Weighted cluster bounds for the periodic Anderson model on the honeycomb lattice with second-neighbour bonds at n = 17/6

Spin-½ electrons move on an infinite two-dimensional lattice with sites A and B in each cell. Each site i also has a second orbital, labelled i′. Each cell's bonds, with the far end's cell offset in brackets, are of two types:
  α (first neighbours): A–B, B–A(1,0), B–A(0,1), with t = 1
  β (second neighbours): A–A(1,0), B–B(1,0), A–A(0,1), B–B(0,1), A–A(1,−1), B–B(1,−1), with t = −0.5
Each site has nine bonds.

  H = −Σ_bonds t T_ij + Σ_sites [U₂ d_i′ − v T_ii′],

with T_ij = Σ_σ (c†_iσ c_jσ + h.c.), n_i = n_i↑ + n_i↓ and d_i = n_i↑ n_i↓. Here U₂ = 6 and v = 0.75. There are n = 17/6 electrons per site, or 17/3 per cell, and e is the ground-state energy per site. How well do clusters of 2 to 4 sites, and stars, bound e from below?

Bounds are rounded outwards (lower ones down, upper ones up), and levels are rounded down unless marked “about”. Unless stated otherwise, gaps and percentages come from the printed numbers.

Single bonds. Sharing each site's terms equally among its bonds writes H − μ Σ (n_i + n_i′), with μ = 6, as a sum of two-site operators h.
  α, 3 per cell: h = −T_12 − (1/12)(T_11′ + T_22′) + (2/3)(d_1′ + d_2′) − (2/3)(n_1 + n_1′ + n_2 + n_2′). With N = 0 to 8 electrons the lowest levels are 0, −7/6 − (1/12)√37 ≥ −1.6736, −3.3472, −4.0194, −4.6781, −4.7035, −4.7056, −25/6 − (1/12)√5 ≥ −4.3531 and −4.
  β, 6 per cell: h = 0.5 T_12 − (1/12)(T_11′ + T_22′) + (2/3)(d_1′ + d_2′) − (2/3)(n_1 + n_1′ + n_2 + n_2′). The levels are 0, −11/12 − (1/12)√10 ≥ −1.1802, −2.3603, −3.0368, −3.6876, −3.9046, −4.0468, −47/12 − (1/12)√2 ≥ −4.0346 and −4.
A cell has ⟨Σ (n_i + n_i′)⟩ = 17/3, so e ≥ [3 × (−4.7056) + 6 × (−4.0468) + 6 × 17/3]/2 = −2.1988.

Stars. Give each site its own terms, with μ = 3.5, and half of each of its bonds. Its neighbours then enter through a single orbital 2, with hopping ½√(Σt²).
  Σt² = 3 × 1² + 6 × 0.5², so h = −√1.125 T_12 − 0.75 T_11′ + 6 d_1′ − 3.5(n_1 + n_1′), with lowest levels 0, −4.3891, −8.5425, −11.1863, −10.9354, −10.5993 and −8 for N = 0 to 6.
So e ≥ [2 × (−11.1863) + 3.5 × 17/3]/2 ≥ −1.2697.

Upper bounds come from trial states. Uncorrelated sites, filled at random so as to minimize just the on-site terms, have energy about −0.2673. A Hartree–Fock state (local spins up to 0.49 per orbital, a net spin of 0.44 per site) gives e ≤ −0.9115. Separate strips holding 4/9 of the bonds, in matrix-product states of bond dimension 50, give e ≤ −0.6054. A gap is the distance from a lower bound to −0.9115, relative to the energy −0.2673 + 0.9115 = 0.6442 gained over the uncorrelated sites.

Anderson's clusters. Averaging a ground state over the lattice's symmetries keeps its energy and gives equivalent terms equal means. All sites are equivalent. So if a cluster operator h has the same total coefficient, for each type of term, as one cell of H − μ Σ (n_i + n_i′), then 2e − (17/3)μ = ⟨h⟩, which is at least the lowest level λ of h over all sectors of particle number and Sᶻ. Each bound has its own best μ, and a cluster's means refer to a mixture of the lowest states of h with the right density. The table gives the lower bound on e when each total is shared equally, and when the shares are optimized. Sites are named by position, so B10 is site B of cell (1,0).
row | sites | shape | bonds | largest sector | equal weights | optimized | gap | seconds
(a) | A00 B00 A01 | triangle | 2α 1β | 400 | −1.4727 | −1.4006 | 76% | 0.2
(b) | A00 B00 A01 A10 | complete graph | 3α 3β | 4900 | −1.3052 | −1.3052 | 61% | 8
No row reaches the star bound.

Number the sites as listed, from 1. Row (a) has bonds α 12 23, β 13. In its certificate, at μ = 5.77, h is the sum over rows of the coefficient times the average of the operators.
operators | equal share | mean at equal shares (uncertified) | optimized coefficient, rounded
T_ii′, total −1.5:
  T_11′, T_33′ | 2/3 | 0.72 | −1.04
  T_22′ | 1/3 | 0.39 | −0.46
d_i′, total 12:
  d_1′, d_3′ | 2/3 | 0.39 | 8.49
  d_2′ | 1/3 | 0.11 | 3.51
n_i, total −11.54:
  n_1, n_3 | 2/3 | 1.45 | −8.72
  n_2 | 1/3 | 1.71 | −2.82
n_i′, total −11.54:
  n_1′, n_3′ | 2/3 | 1.39 | −8.14
  n_2′ | 1/3 | 1.10 | −3.4
The terms that leave no choice add −3(T_12 + T_23)/2 + 3 T_13.
With 0, 1, 2, … electrons the lowest levels are about 0.00, −7.44, −14.88, −19.49, −24.08, −27.99, −31.89, −35.08, −35.497, −35.500, −35.40, −34.82, −34.16. The proved minimum gives e ≥ [−35.4998 + 5.77 × 17/3]/2 ≥ −1.4016. A separate certificate, not shown, has less rounded coefficients, and its own minimum over all particle numbers gives −1.4006. Equal weights let ⟨T_11′⟩ exceed ⟨T_22′⟩ by 0.33, and the optimum brings both to about 0.61.

Reweighting (a) gains 0.0721, or 13% of its gap at equal weights. By the unrounded bounds of separate runs, reweighting only n_i with n_i′ gives 99% of that gain, only T_ii′ gives 24% and only d_i′ gives 12%. Reweighting all but n_i with n_i′ gives 25%, all but T_ii′ gives 99% and all but d_i′ gives over 99%.

The gap 0.4891 of (a) splits among the terms of H by the difference of their uncertified means:
term | coefficient per site | mean in the bound | in the best trial state | part of the gap
T_ii′ | −0.75 | 0.60645 | 0.25763 | 0.2616
T_ij on α bonds | −1.5 | 0.85629 | 0.30450 | 0.8277
T_ij on β bonds | 1.5 | −0.86471 | −0.24031 | 0.9366
d_i′ | 6 | 0.27264 | 0.01648 | −1.5370
These approximate parts add up to 0.4889.

Result: −1.2697 ≤ e ≤ −0.9115, a gap of 56%. The lower bound comes from the stars, as worked above.